Moment hierarchy for the spin-3/2 Heisenberg model on the J₁–J₂ kagome lattice, J = (1, 0.2)

Spins 3/2 sit on the infinite J₁–J₂ kagome lattice. Its 2D cell has three sites (A1 to A3), and A2(1,−1) is A2 shifted by (1,−1) cells. Each cell's twelve bonds form two symmetry classes:
class 1, J₁ = 1: A1–A2, A1–A2(1,−1), A1–A3, A1–A3(0,−1), A2–A3, A2–A3(−1,0) (first neighbours, making a connected net)
class 2, J₂ = 0.2: A1–A2(1,0), A1–A2(0,−1), A1–A3(−1,0), A1–A3(1,−1), A2–A3(0,−1), A2–A3(−1,1) (second neighbours, making separate nets)
H = Σ J Sᵢ·Sⱼ counts each bond once, with ħ = 1. Bound the ground-state energy per site, e.

Bounds and proved ranges are rounded outwards (lower ends down, upper ends up), and a tiny safety margin can shift even round values. Gaps and percentages come from the printed numbers.

Let c₁, c₂ be the means of ⟨S·S⟩ over each class. Then e = 2c₁ + 0.4 c₂. Squares give a first bound. Their four-spin terms cancel by S×S = iS, and an unbonded pair is given its extreme S·S.
Let S be A1's spin, and L₁ the sum over A2, A2(1,−1), A3, A3(0,−1) and L₂ the sum over A2(1,0), A2(0,−1), A3(−1,0), A3(1,−1). For U = −4.1 S − 1.5 L₁ − 0.1 L₂ + iS×L₁ and V = 6.2 + S·L₁,
  0 ≤ U†·U + V² = 101.4775 + 28.9 S·L₁ + 0.82 S·L₂ + 6L₁² + 0.3 L₁·L₂ + 0.01 L₂².
On average S·L₁ = 4c₁, S·L₂ = 4c₂, L₁² ≤ 24 + 4c₁ + 4c₂, L₁·L₂ ≤ 27 + 4c₁ and L₂² ≤ 33 + 4c₂, so 140.8 c₁ + 27.32 c₂ ≥ −253.9075.
Multiplying by 0.0142 gives e ≥ −3.60549 + R, with the remainder R = 0.00064 c₁ + 0.01206 c₂ (rounded away from zero). Since c₁ ≥ −15/4 and c₂ ≥ −15/4, R ≥ −0.04763. So e ≥ −3.6532.

Any state bounds e from above. These repeat a unit along the given cell vectors, perhaps with commuting or disjoint gates on top, so that interval arithmetic can evaluate them on the infinite lattice.
optimized unit | repeated by | e ≤
three unentangled spins | (1,0) (0,1) | −2.7 + 10⁻⁶
three spins with 12 commuting gates exp(−iθSᶻSᶻ), one a bond, in local axes | (1,0) (0,1) | −3.0338
one 8-site and one 7-site cluster | (2,−3) (1,1) | −2.9516
one 8-site and one 7-site cluster joined by five 2-site gates | (2,−3) (1,1) | −3.0322

The matrix ⟨P†Q⟩ over any list of operators is positive semidefinite in every state. A ground state averaged over symmetries keeps its energy, so entries can be equated under translations and 12 point operations, and many vanish or coincide by spin symmetries and time reversal. Optimizing over the remaining entries, or moments, is a semidefinite program, whose dual certificate is verified in interval arithmetic. The list is centred on A1, with 1 included, and reach is the sum of an operator's sites' distances from the centre, in bonds. For example, with A1, A2, A2(1,0) as sites 0 to 2, the matrix's real part, summed over components, includes
P \ Q | S₀ | S₁ | S₂ | iS₀×S₁ | iS₀×S₂
S₀ | 15/4 | c₁ | c₂ | −c₁ | −c₂
S₁ | c₁ | 15/4 | ⟨S₁·S₂⟩ | c₁ | 0
S₂ | c₂ | ⟨S₁·S₂⟩ | 15/4 | 0 | c₂
iS₀×S₁ | −c₁ | c₁ | 0 | 225/16 − c₁ − ⟨(S₀·S₁)²⟩ | (15/4)⟨S₁·S₂⟩ − Re⟨(S₀·S₁)(S₀·S₂)⟩
iS₀×S₂ | −c₂ | 0 | c₂ | (15/4)⟨S₁·S₂⟩ − Re⟨(S₀·S₁)(S₀·S₂)⟩ | 225/16 − c₂ − ⟨(S₀·S₂)²⟩

rung | operators added (how many) | moments | e ≥ | relative gap to −3.0338 | uncertified c₁, c₂ | seconds
1 | Sᵢ to reach 1 (9) | 7 | −4.5001 | 48% | −1.88, −1.88 | <0.1
2 | Sᵢ to reach 2 (31) | 24 | −4.5001 | 48% | −1.88, −1.88 | <0.1
3 | Sᵢ·Sⱼ on bonds to reach 3 (54) | 144 | −4.5001 | 48% | −1.88, −1.88 | <0.1
4 | Sᵢ×Sⱼ on bonds to reach 3 (54) | 347 | −3.3666 | 11% | −1.48, −0.99 | 0.2
5 | rank-2 SᵢSⱼ on bonds to reach 3 (54) | 347 | −3.3666 | 11% | −1.48, −0.99 | 0.2
6 | products of spins two steps apart to reach 2 (120) | 1033 | −3.2797 | 8.1% | −1.47, −0.85 | 1
7 | three-spin products to reach 2 (112) | 1278 | −3.2311 | 6.5% | −1.43, −0.92 | 2
8 | Sᵢ to reach 4 (117); Sᵢ·Sⱼ on bonds to reach 7 (316); Sᵢ×Sⱼ on bonds to reach 5 (158); rank-2 SᵢSⱼ on bonds to reach 5 (158); products of spins two steps apart to reach 3 (336) | 6894 | −3.2005 | 5.5% | −1.42, −0.92 | 140
Rank 2 is the symmetric traceless part of the tensor product, and pairs two steps apart get all three products. Three-spin products live on connected triples, as Sᵢ(Sⱼ·Sₖ) and Sᵢ·(Sⱼ×Sₖ). The levels of a triangle require 3c₂ ≥ −5.25, but rungs 1, 2 and 3 have −5.64, −5.64 and −5.64. Rung 4 has −2.97.

Starting from rung 7's −3.2311, each group of operators is either dropped or extended by one shell, and the extensions' gains were used to choose rung 8:
operators | e ≥ if dropped | next reach (how many) | moments | e ≥ if extended
Sᵢ | −3.2898 | 3 (67) | 1676 | −3.2222
Sᵢ·Sⱼ on bonds | −3.2537 | 4 (90) | 1494 | −3.2297
Sᵢ×Sⱼ on bonds | −3.3097 | 4 (90) | 1709 | −3.2254
rank-2 SᵢSⱼ on bonds | −3.2311 | 4 (90) | 1925 | −3.2311
products of spins two steps apart | −3.2645 | 3 (336) | 2642 | −3.2196
three-spin products | −3.2797 | not run | – | –
Dropping Sᵢ×Sⱼ on bonds costs most, 0.0786 or 40% of that rung's gap. Of the extensions that were run, that of products of spins two steps apart gains most, 0.0115 or 5.8% of that rung's gap.

Rung 8 raises the −3.6532 worked out above to −3.2005, with a separate certificate that isn't printed. So −3.2005 ≤ e ≤ −3.0338, which is 0.3338 to 0.5005 below the unentangled state's −2.7. Minimizing and maximizing a mean under rung 7 and e ≤ −3.0338 bounds it too.
symmetry-averaged mean | rung 8, uncertified | best trial state | proved range
c₁ | −1.416 | −1.308 | −1.514 to −1.253
c₂ | −0.919 | −1.045 | −1.315 to −0.016
S·S on A1–A1(1,0) (2 steps) | 1.771 | not run | 0.142 to 2.235
S·S on A1–A1(0,1) (2 steps) | 1.905 | not run | 1.071 to 2.236
S·S on A1–A1(1,−2) (3 steps) | 1.732 | not run | ≥ −0.555
S·S on A1–A2(2,0) (3 steps) | −0.849 | not run | −1.420 to 1.230
S·S on A1–A3(0,2) (4 steps) | −0.931 | not run | not run

At other values of J₂, rung 7 and a state with commuting gates, its repeating unit and angles chosen afresh for each row, give these bounds, beside the rung's uncertified means:
J₂ | e ≥ | e ≤ | relative gap | c₁ | c₂ | S·S on A1–A1(1,0)
−0.4 | −4.4555 | −4.3021 | 3.6% | −1.39 | 2.09 | −1.15
−0.2 | −3.6467 | −3.4557 | 5.5% | −1.44 | 1.92 | −1.06
0 | −3.0471 | −2.6372 | 16% | −1.52 | 0.52 | −0.28
0.4 | −3.6486 | −3.4673 | 5.2% | −1.37 | −1.13 | 2.04
0.6 | −4.1204 | −3.9245 | 5.0% | −1.33 | −1.22 | 2.11
1 | −5.1369 | −4.8826 | 5.2% | −1.26 | −1.31 | 2.13